Weighted clusters for the spin-1/2 J–Q model on the columnar dimer square lattice, J = (1, 0.6, 0.5), Q = 1

Spins 1/2 sit on the infinite columnar dimer square lattice. Its 2D cell has two sites (A1, A2), and A2(−1,0) is A2 shifted by (−1,0) cells. Each cell's four bonds form three symmetry classes:
class 1, J₁ = 1: A1–A2 (making dimers)
class 2, J₂ = 0.6: A1–A2(−1,0) (making dimers)
class 3, J₃ = 0.5: A1–A1(0,1), A2–A2(0,1) (making chains)
H = Σ J Sᵢ·Sⱼ − Q Σ R counts each bond once, with Q = 1 and ħ = 1. Each cell has a term R on the ring A1–A1(0,1)–A2(0,1)–A2. On a ring 1–2–3–4, R = Π₁₂Π₃₄ + Π₁₄Π₂₃, with the singlet projector Πᵢⱼ = 1/4 − Sᵢ·Sⱼ. Bound the ground-state energy per site, e.

Bounds are rounded outwards (lower ones down, upper ones up), and a tiny safety margin can shift even round values. Unless stated otherwise, gaps and percentages come from the printed numbers.

Let c₁, c₂, c₃ be the means of ⟨S·S⟩ over each class and r that of ⟨R⟩ over the rings. Then e = 0.5 c₁ + 0.3 c₂ + 0.5 c₃ − 0.5 r. One bond has S·S = −3/4, 1/4 at total spin 0, 1, with levels −0.75, 0.25 in class 1; −0.45, 0.15 in class 2; −0.375, 0.125 in class 3. R lies between 0 and 3/2. Term by term, e ≥ −(1/2) × 0.75 − (1/2) × 0.45 − 0.375 − (1/2) × 1.5 = −1.7250.

Any state bounds e from above. These repeat a unit along the given cell vectors, perhaps with commuting or disjoint gates on top, so that interval arithmetic can evaluate them on the infinite lattice.
optimized unit | repeated by | e ≤
four unentangled spins | (1,0) (0,2) | −0.575 + 10⁻⁶
one 16-site cluster | (2,0) (0,4) | −1.0611
one 14-site and one 10-site cluster joined by three 4-site and four 3-site gates | (2,−4) (1,4) | −1.0671

For Anderson's cluster bound, spread one cell's total couplings, 1 for c₁, 0.6 for c₂, 1 for c₃ and −1 for r, over the matching terms in a cluster, to make an operator W. Averaged over its symmetry copies, ⟨W⟩ = 2e in the ground state, so e ≥ λ/2 for its lowest eigenvalue λ. The weights can be tuned, and other terms added with weights that cancel over equivalent places, since neither changes that average. These are five of 38 clusters tried with tuned weights, each the best trade-off of bound and simplicity in its size range, except IV, picked as a weaker contrast:
I, A1 with its four neighbours and two further sites: A1, A2(−1,0), A2, A1(0,1), A1(0,−1), A2(0,1), A2(0,−1)
II, a class-3 bond with its six neighbours and two further sites: A1, A1(0,1), A2(−1,0), A2(−1,1), A2, A2(0,1), A1(0,−1), A1(0,2), A2(0,−1), A2(0,2)
III, a square with its eight neighbours: A1, A2, A2(0,1), A1(0,1), A1(0,−1), A2(0,−1), A1(0,2), A2(0,2), A1(1,0), A2(−1,0), A1(1,1), A2(−1,1)
IV, a class-1 bond with its six neighbours and four further sites: A1, A2, A1(1,0), A2(−1,0), A1(0,1), A1(0,−1), A2(0,1), A2(0,−1), A1(1,1), A1(1,−1), A2(−1,1), A2(−1,−1)
V, a class-2 bond with its six neighbours and eight further sites: A1, A2(−1,0), A2, A1(−1,0), A1(0,1), A1(0,−1), A2(−1,1), A2(−1,−1), A2(0,1), A2(0,−1), A1(−1,1), A1(−1,−1), A1(0,2), A1(0,−2), A2(−1,2), A2(−1,−2)

The table has certified lower bounds on e, with the number of free weights in brackets. The gap is from a row's best bound to the best trial state's energy, relative to 1.0046, that state's depth below the infinite-temperature energy −0.0625.
cluster | sites | bonds by class | equal weights | tuned weights | added pair terms | added four-site terms | gap | seconds
I | 7 | 3+1+4 | −1.1472 | −1.1037 (2) | −1.1037 (4) | −1.1037 (12) | 3.6% | <0.1
II | 10 | 4+2+7 | −1.1659 | −1.0939 (6) | −1.0918 (13) | −1.0916 (99) | 2.4% | 2
III | 12 | 4+4+8 | −1.1852 | −1.0927 (4) | −1.0914 (7) | −1.0912 (55) | 2.4% | 4
IV | 12 | 3+6+8 | −1.2017 | −1.1019 (3) | −1.0948 (8) | −1.0943 (64) | 2.7% | 4
V | 16 | 6+5+12 | −1.1839 | −1.0895 (5) | −1.0886 (17) | not run | 2.1% | 29
On V, tuned weights close 81% of the gap from −1.1839 and added pair terms 0.77%. The 10 sites of II beat the 12 of IV by 0.0027.

Number the sites of II from 1 to 10. Each row's terms share its weight evenly.
for | terms | equal weight | mean in a ground state of that W | tuned weight
c₁ | 1–5, 2–6 | 0.5 | −0.640 | 2.254
c₁ | 7–9, 8–10 | 0.5 | −0.684 | −1.254
c₂ | 1–3, 2–4 | 0.6 | −0.136 | 0.6
c₃ | 1–2 | 1/7 | −0.157 | 0.978
c₃ | 1–7, 2–8 | 2/7 | −0.238 | 0.015
c₃ | 3–4 | 1/7 | −0.714 | −0.014
c₃ | 5–6 | 1/7 | −0.166 | 0.505
c₃ | 5–9, 6–10 | 2/7 | −0.243 | −0.484
r | 1–2–6–5 | −1/3 | 1.182 | 0.133
r | 2–8–10–6, 7–1–5–9 | −2/3 | 1.363 | −1.133
Equal weights let c₃ be −0.714 on 3–4 but −0.157 on the equivalent 1–2. Tuning gives these two terms the weights −0.014 and 0.98, and both means become −0.180 in a mixture of the tuned W's lowest states. For total Sᶻ = 0, 1, 2, 3, 4, W's lowest levels are −2.1877, −2.1875, −2.1524, −2.1101, −1.3583, and no other sector goes below the least of them. With these rounded weights, interval Cholesky factorization proves W ≥ −2.1878, so e ≥ −1.0939.

That optimum still tells apart operators that the lattice makes equivalent. Added terms equalize the sets (a) and (b) in turn, each the best of up to four tried, using three of the seven further free weights.
set | added terms | mean just before its turn | weight
(a) | S·S on 1–4, 2–3 | 0.054 | −0.055
(a) | S·S on 3–7, 4–8 | 0.122 | 0.055
(b) | S·S on 1–6, 2–5 | 0.141 | −0.481
(b) | S·S on 1–9, 2–10 | 0.139 | −0.116
(b) | S·S on 5–7, 6–8 | 0.143 | 0.597
The ten earlier weights are now 1.958, −0.958, 0.6, 0.757, 0.564, −0.015, −0.041, −0.265, −0.16, −0.84. With this rounding, W ≥ −2.1840, so e ≥ −1.0920, a gain of 0.0019. With unrounded weights, the two steps bring 77% and 23% of the gain. The table's −1.0918 comes from a separate certificate, with all 13 free weights tuned to seven decimals.

The best lower bound is the table's entry for V with added pair terms, whose certificate isn't printed. So −1.0886 ≤ e ≤ −1.0671, which is 0.4921 to 0.5136 below the unentangled state's −0.575. Diagonalizing 20 sites with periods (2,−2) (1,4) gives an uncertified −1.0836.
uncertified mean | optimum of cluster V | best trial state | difference × coefficient in e
c₁ | −0.6810 | −0.6981 | −0.0086
c₂ | −0.0746 | −0.0174 | 0.0172
c₃ | −0.1643 | −0.1346 | 0.0149
r | 1.2871 | 1.2911 | −0.0020
The last column adds up to 0.0215, which is cluster V's gap.

Retuning cluster III, without added terms, at other values of Q gives these bounds, beside its uncertified means:
Q | e ≥ | c₁ | c₂ | c₃ | r
0.25 | −0.6260 | −0.60 | −0.21 | −0.23 | 1.17
0.5 | −0.7767 | −0.64 | −0.15 | −0.21 | 1.24
0.75 | −0.9333 | −0.66 | −0.11 | −0.19 | 1.27
1.25 | −1.2535 | −0.68 | −0.07 | −0.17 | 1.29
1.5 | −1.4152 | −0.69 | −0.06 | −0.16 | 1.30
2 | −1.7401 | −0.69 | −0.05 | −0.16 | 1.30
Used as a trial state at another Q, the original ground state has energy e + (−0.5 r)(Q − 1), which can't be below that row's bound. Since e ≤ −1.0671, Q = 2 gives r ≤ (−1.7401 + 1.0671)/(−0.5) ≤ 1.346 and Q = 0.25 gives r ≥ (−0.6260 + 1.0671)/0.375 ≥ 1.176.